An acceptor in a spherical valence band under uniaxial strain

The Luttinger parameters are γ₁ = 1 and γ₂ = γ₃ = 0.35. With spin-3/2 matrices J, in effective atomic units, H = 0.9375p² − 0.35(p·J)² − J_z² − 1/r. Enclose E, the lowest level with F_z = L_z + J_z = 5/2 and odd parity, in the 3D continuum.

Bounds are rounded outwards (lower ones down, upper ones up). Gaps and percentages come from the printed numbers.

The bands' inverse masses are 0.3 and 1.7. At p = 0 the states J_z = 3/2, 1/2, −1/2, −3/2 have energies −2.25, −0.25, −0.25 and −2.25, so the lowest edge is E₀ = −2.25. The kinetic energy is ½p·Gp for a 12×12 matrix G, whose symmetric choice has eigenvalues −0.4 (×4), 1.35 (×6) and 2.75 (×2). The momenta commute, so 0.7iε_abc J_c can be added to G_ab for free, which makes them 0.3 (×10) and 4.5 (×2).

The kinetic energy is at least 0.15p², and the sector's lowest Coulomb level has n = 2, so E ≥ −1/(2·0.3·2²) − 2.25 ≥ −2.6667. From above, the trial function r e^(−λr) with nℓ, m, spin = 2p, 1, 3/2 has ⟨H⟩ = 0.57λ² − 0.5λ − 2.25, and λ = 0.44 gives E ≤ −2.3596.

To prove E ≥ ε, show that H − ε has no negative eigenvalue. For a share t of the kinetic energy, write H − ε = [t(p² + λ²)/2 − 1/r] + W. The bracket is diagonal in the Sturmians, which are Coulomb functions with the common exponent λ and ⟨1/r⟩ = 1. Its entries are tλn − 1, with n = radial nodes + ℓ + 1, so only the first few are negative. W is a sum of squares ‖Xψ‖². Projecting each Xψ on a few Sturmians can only lower it, and leaves a finite matrix (Bazley–Fox).

Take t = 0.29, λ = 1.3 and ε = −2.4951, so that W = ½p·(G − 0.29)p + diag(0.00005, 2.00005, 2.00005, 0.00005). Drop the last term, which is positive. Let c₁ to c₆ be ψ's coefficients on (nℓ, m, spin) = (2p, 1, 3/2), (3p, 1, 3/2), (4p, 1, 3/2), (4f, 3, −1/2), (4f, 2, 1/2), (4f, 1, 3/2). The bracket is nonnegative on all others, and on these it gives
  −0.246c₁² + 0.131c₂² + 0.508c₃² + 0.508c₄² + 0.508c₅² + 0.508c₆².
Projected on n ≤ 3, the term in p·(G − t)p adds
  0.9216(c₁ + 0.002351c₂ − 0.3147c₃ + 0.8552c₄ − 0.6982c₅ + 0.3824c₆)²
  + 0.006495(c₂ + (√10/5)c₃ − (14√3/85)c₄ + (14√2/85)c₅ − 0.1276c₆)²
  + 0.003250(c₃)²
  + 0.01778(c₄ − (14√6/93)c₅ + (14√5/155)c₆)²
  + 0.01269(c₅ − 0.1267c₆)²
  + 0.01043(c₆)².
The sum has the diagonal 0.676, 0.138, 0.605, 1.20, 0.973, 0.654. Eliminating c₆ down to c₁ gives the pivots 0.654, 0.878, 0.836, 0.540, 0.137, 0.015. With no negative pivots, E ≥ −2.4951.

Now every square is projected on n ≤ N + 1 and ℓ ≤ max ℓ + 1. The upper bound is Rayleigh–Ritz's on n ≤ N, with its own λ, and both are checked in interval arithmetic.
N | max ℓ | functions | λ | t | lower | upper | gap/binding | seconds, given λ
2 | 1 | 1 | 1.3 | 0.28 | −2.50 | −2.359 | 1.1 | 0.08
3 | 2 | 2 | 1.1 | 0.27 | −2.423 | −2.359 | 0.51 | 0.2
4 | 3 | 6 | 0.95 | 0.29 | −2.390 | −2.3710 | 0.15 | 0.2
6 | 5 | 18 | 0.95 | 0.28 | −2.3764 | −2.37446 | 0.015 | 0.2
8 | 6 | 34 | 0.95 | 0.27 | −2.37550 | −2.37503 | 0.0038 | 0.2
11 | 7 | 74 | 1.2 | 0.17 | −2.375327 | −2.375260 | 5.3e-4 | 0.2
15 | 8 | 122 | 1 | 0.25 | −2.3752968 | −2.375276 | 1.7e-4 | 0.3
21 | 9 | 242 | 1.5 | 0.11 | −2.3752908 | −2.37528847 | 1.9e-5 | 0.5
29 | 11 | 442 | 2 | 0.062 | −2.375289362 | −2.375289220 | 1.1e-6 | 1
37 | 13 | 698 | 2 | 0.062 | −2.375289282 | −2.375289269 | 1.0e-7 | 3
The binding energy obeys 0.125289269 ≤ E₀ − E ≤ 0.125289282, and relative gaps use its lower end. The earlier lower bounds fall short of the best upper one by 233% (heaviest mass) and 95.6% (the worked projection).

Keeping only the lowest angular momenta, at N = 21 and the same λ, with t searched afresh:
max ℓ | its weight in ψ at N = 37 (uncertified) | lower | upper
1 | 0.9047 | −2.51 | −2.359
3 | 0.0880 | −2.3851 | −2.3734
5 | 0.0068 | −2.37571 | −2.37512
7 | 4.5e-4 | −2.375312 | −2.375277

The best Ritz function's moments (uncertified), with the first trial's in brackets, are ⟨1/r⟩ ≈ 0.266 (0.220), ⟨r⟩ ≈ 4.86 (5.68), ⟨p²⟩ ≈ 0.333 (0.194), ⟨J_z⟩ ≈ 1.49 (1.50) and ⟨J_z²⟩ ≈ 2.24 (2.25).

Other levels, bounded the same way:
sector | level | lower | upper | level − E ≥ | ≤
F_z = 3/2, even | 1 | −2.99380 | −2.99369 | −0.61852 | −0.61840
F_z = 1/2, even | 1 | −2.32529 | −2.32526 | 0.04999 | 0.05003
F_z = 3/2, odd | 1 | −2.48693 | −2.48690 | −0.11165 | −0.11161

Varying the coefficient of J_z²:
coefficient of J_z² | E₀ | binding at least | at most
0 | 0 | 0.23027 | 0.23028
−0.5 | −1.125 | 0.13323 | 0.13324
−1 | −2.25 | 0.12528 | 0.12529
−2 | −4.5 | 0.12150 | 0.12151
−4 | −9 | 0.11968 | 0.11969